A one-dimensional complex A₂B₂ with contact forces

The real line holds two bosons A of mass 5 and charge −1 and two bosons B of mass 1 and charge 3. H = Σpᵢ²/2mᵢ + Σgᵢⱼδ(xᵢ − xⱼ) over six pairs (ħ = 1), with the charges' products g(AA) = 1, g(AB) = −3 and g(BB) = 9. Is A₂B₂ stable, and where is the bottom E of its spectrum?

Decimal bounds are rounded outwards (lower ones down, upper ones up). Percentages come from the printed bounds.

A pair of reduced mass μ has the cusp exp(−κ|x|), with κ = −μg: κ(AA) = −1 × 5/2 = −5/2, κ(AB) = 3 × 5/6 = 5/2 and κ(BB) = −9 × 1/2 = −9/2. So AB is bound at −½ × 5/2 × 3 = −15/4.

Hall–Post: the internal kinetic energy is the sum of the pairs' relative ones with weights (mᵢ + mⱼ)/12, and each weight divides that pair's energy. Dropping the AA and BB repulsion leaves E ≥ −4 × (15/4)/(1/2) = −30.

Barta: E is at least the least Hψ/ψ of any positive ψ. The product ψ of the six cusps cancels every δ, and decays in each gap at the rate a = Σκ of the pairs spanning it. With vᵢ = −∂ᵢ ln ψ/mᵢ, the four orderings up to reflection have
ordering | a | v | Hψ/ψ = −Σ½mv²
AABB | 5/2, 10, 1/2 | −1/2, −3/2, 19/2, 1/2 | −5/8 − 45/8 − 361/8 − 1/8 = −103/2
ABAB | 5/2, −2, 1/2 | −1/2, 9/2, −1/2, 1/2 | −5/8 − 81/8 − 5/8 − 1/8 = −23/2
ABBA | 5/2, −2, 5/2 | −1/2, 9/2, −9/2, 1/2 | −5/8 − 81/8 − 81/8 − 5/8 = −43/2
BAAB | 1/2, −2, 1/2 | −1/2, 1/2, −1/2, 1/2 | −1/8 − 5/8 − 5/8 − 1/8 = −3/2
The least value, in AABB, proves E ≥ −103/2 = −51.5000. The rate between AB and AB is −2, so ψ is not normalizable and is no trial state.

The v need not be a gradient. Squaring ∂ᵢ + mᵢvᵢ proves E ≥ −max Σ½mv² whenever the separation speeds of two neighbours, before and after their exchange, add up to at least −2g: −2 for AA, 6 for AB and −18 for BB. The optimum rounds to this, with v reversed and negated in mirror images.
ordering | v | Σ½mv²
AABB | 0, −0.93, 4.64, −0.01 | 12.9271
ABAB | −1.6, 0.48, 0.91, 2.97 | 12.9959
ABBA | −0.66, 3.28, −3.29, 0.65 | 12.9365
BAAB | −3.42, 0.5, −0.5, 3.42 | 12.9464
In AABB, for instance, AA has 2 × (−0.93) = −1.86, AB has 5.57 + 0.43 = 6 with ABAB and BB has 2 × (−4.65) = −9.3. Hence E ≥ −12.9959.

For an upper bound, let the rate in a gap depend freely on the two groups that it separates: a = 3.7 for A–AB₂, 2.3 for B–A₂B, 8.1 for A₂–B₂ and 1.3 for AB–AB.
ordering | probability | v | Σ½mv² | contacts Σga
AABB | 0.0705 | −0.74, −0.88, 5.8, 2.3 | 22.77 | 3.7 − 24.3 + 20.7 = 0.1
ABAB | 0.4394 | −0.74, 2.4, −0.2, 2.3 | 6.994 | −11.1 − 3.9 − 6.9 = −21.9
ABBA | 0.1366 | −0.74, 2.4, −2.4, 0.74 | 8.498 | −11.1 + 11.7 − 11.1 = −10.5
BAAB | 0.3535 | −2.3, 0.2, −0.2, 2.3 | 5.490 | −6.9 + 1.3 − 6.9 = −12.5
The unrounded entries give E ≤ −7.6884, and sums of 3, 8 and 24 such functions, with identical particles told apart and then symmetrized, give −8.0644, −8.4919 and −8.6679 (1.4 s).

Against E ≤ −8.6679, relative gaps are 246% for Hall–Post, 494% for Barta and 49% for the unrounded v, whose bound is −12.9497 (8 ms). Dropping the AA repulsion lowers that to −14.039. Dropping the BB repulsion lowers that to −18.665.

The same bound on the fragments gives thresholds of at least −9.0325 for B + A₂B, −15/2 for AB + AB, at least −5.5399 for A + AB₂ and 0 for A₂ + B₂. The upper bound is not below the value for B + A₂B, so stability is left open.